Ising network of six spins with a mode that stretches two bonds

With Pauli matrices X, Y, Z, and no cut-off on the quanta, whose energy is the unit,
H = h + a†a + gV(a + a†), g = 0.5,
h = 0.25(X₁ + X₂ + X₃ + X₄ + X₅ + X₆) + 0.5(Z₁Z₂ + Z₂Z₃ + Z₂Z₅ + Z₂Z₆ + Z₃Z₄ + Z₄Z₅ + Z₄Z₆),
V = Z₂Z₃ + Z₄Z₆.
Enclose the lowest energy E.

Bounds are rounded outwards (lower ones down, upper ones up). Gaps come from the printed numbers.

h has the lowest level −3.6908. With |A|² = A†A, dropping |a + gV|² leaves h − 0.25V² ≥ −4.662, where
V² = 2 + 2Z₂Z₃Z₄Z₆.
The bound ignores the commutators
C = [h, V] = −0.5i(Y₂Z₃ + Z₂Y₃ + Y₄Z₆ + Z₄Y₆),
D = [V, C] = −X₂ − X₃ − X₄ − X₆,
C†C = 1 + 0.5(X₂X₃ + X₄X₆) + 0.5(Y₂Z₃Y₄Z₆ + Y₂Z₃Z₄Y₆ + Z₂Y₃Y₄Z₆ + Z₂Y₃Z₄Y₆).

Eigenstates have ⟨[H, Va]⟩ = ⟨(C − V)a − gV²⟩ = 0. Adding cg times this and its adjoint turns the square into |a + g(1 − c)V − gcC|², and leaves h − g²[(1 + c²)V² − c(1 − c)D + c²C†C]. Its lowest level, a lower bound on E for any c, is at least −4.659 at c = 0.02, −4.659 at 0.03, −4.658 at 0.05, −4.662 at 0.1 and −4.672 at 0.15 (near the best of eleven values tried, 10 ms in all). For c = 0.05 the operator is
h − 0.250625V² + 0.011875D − 0.000625C†C = −0.501875 + 0.25(X₁ + X₅) + 0.238125(X₂ + X₃ + X₄ + X₆) + 0.5(Z₁Z₂ + Z₂Z₃ + Z₂Z₅ + Z₂Z₆ + Z₃Z₄ + Z₄Z₅ + Z₄Z₆) − 0.0003125(X₂X₃ + X₄X₆) − 0.0003125(Y₂Z₃Y₄Z₆ + Y₂Z₃Z₄Y₆ + Z₂Y₃Y₄Z₆ + Z₂Y₃Z₄Y₆) − 0.50125Z₂Z₃Z₄Z₆.

The adiabatic bound works with the coordinate q = (a + a†)/2 instead. The zero-point energy of an oscillator of frequency κ gives a†a ≥ (1 − κ²)q² − (1 − κ)/2, and what is left can be minimized at each q. The lowest level of h + qV is concave in q, so it lies above its chords, and its slope is at most 2 in size. At q = −1.2, −1, …, 1.2 it is at least −3.319, −2.947, −2.613, −2.623, −2.947, −3.313, −3.691, −4.077, −4.466, −4.857, −5.251, −5.645, −6.041. With κ = 0.25 the worst piece is −3.665 − 1.98q + 0.9375q² − 0.375, at q ≈ 1.056, so E ≥ −5.086. A finer and wider grid gives −5.085 at κ = 0.25, and a coherent state at q = 1 gives E ≤ −4.644.

Ritz gives −4.282 with 1 quantum, −4.515 with 2, −4.636 with 4 and −4.6474800 with 8. From below, E ≥ x if every 64×64 pivot Fₙ = h + n − x − (n + 1)g²VFₙ₊₁⁻¹V is positive, where a completed square shows Fₙ ≥ n/2 for large n. With that and Ritz at 18 quanta, E is in [−4.6474871, −4.6474870] (70 ms). Relative to the shift from h's level (≈ 0.957) the gaps are 1.5% (square), 1.1% (commutator) and 46% (adiabatic).

uncertified means | h | V² | D | C†C
lowest level at c = 0 | −3.68 | 3.92 | 0.58 | 1.02
at c = 0.05 | −3.68 | 3.92 | 0.55 | 1.02
Ritz state, with ⟨a†a⟩ ≈ 0.97 | −3.67 | 3.94 | 0.47 | 1.03

As g varies, with the lower bounds on the left:
g | square | commutator (c) | adiabatic (κ) | E | coherent state
0.125 | −3.751 | −3.751 (0.05) | −3.948 (0.75) | [−3.749, −3.748] | −3.748
0.25 | −3.932 | −3.930 (0.05) | −4.251 (0.55) | [−3.926, −3.925] | −3.923
0.375 | −4.235 | −4.232 (0.05) | −4.622 (0.35) | [−4.224, −4.223] | −4.220
0.5 | −4.662 | −4.658 (0.05) | −5.085 (0.25) | [−4.648, −4.647] | −4.644
0.75 | −5.893 | −5.889 (0.03) | −6.348 (0.1) | [−5.877, −5.876] | −5.875
1 | −7.629 | −7.625 (0.03) | −8.099 (0.05) | [−7.615, −7.614] | −7.613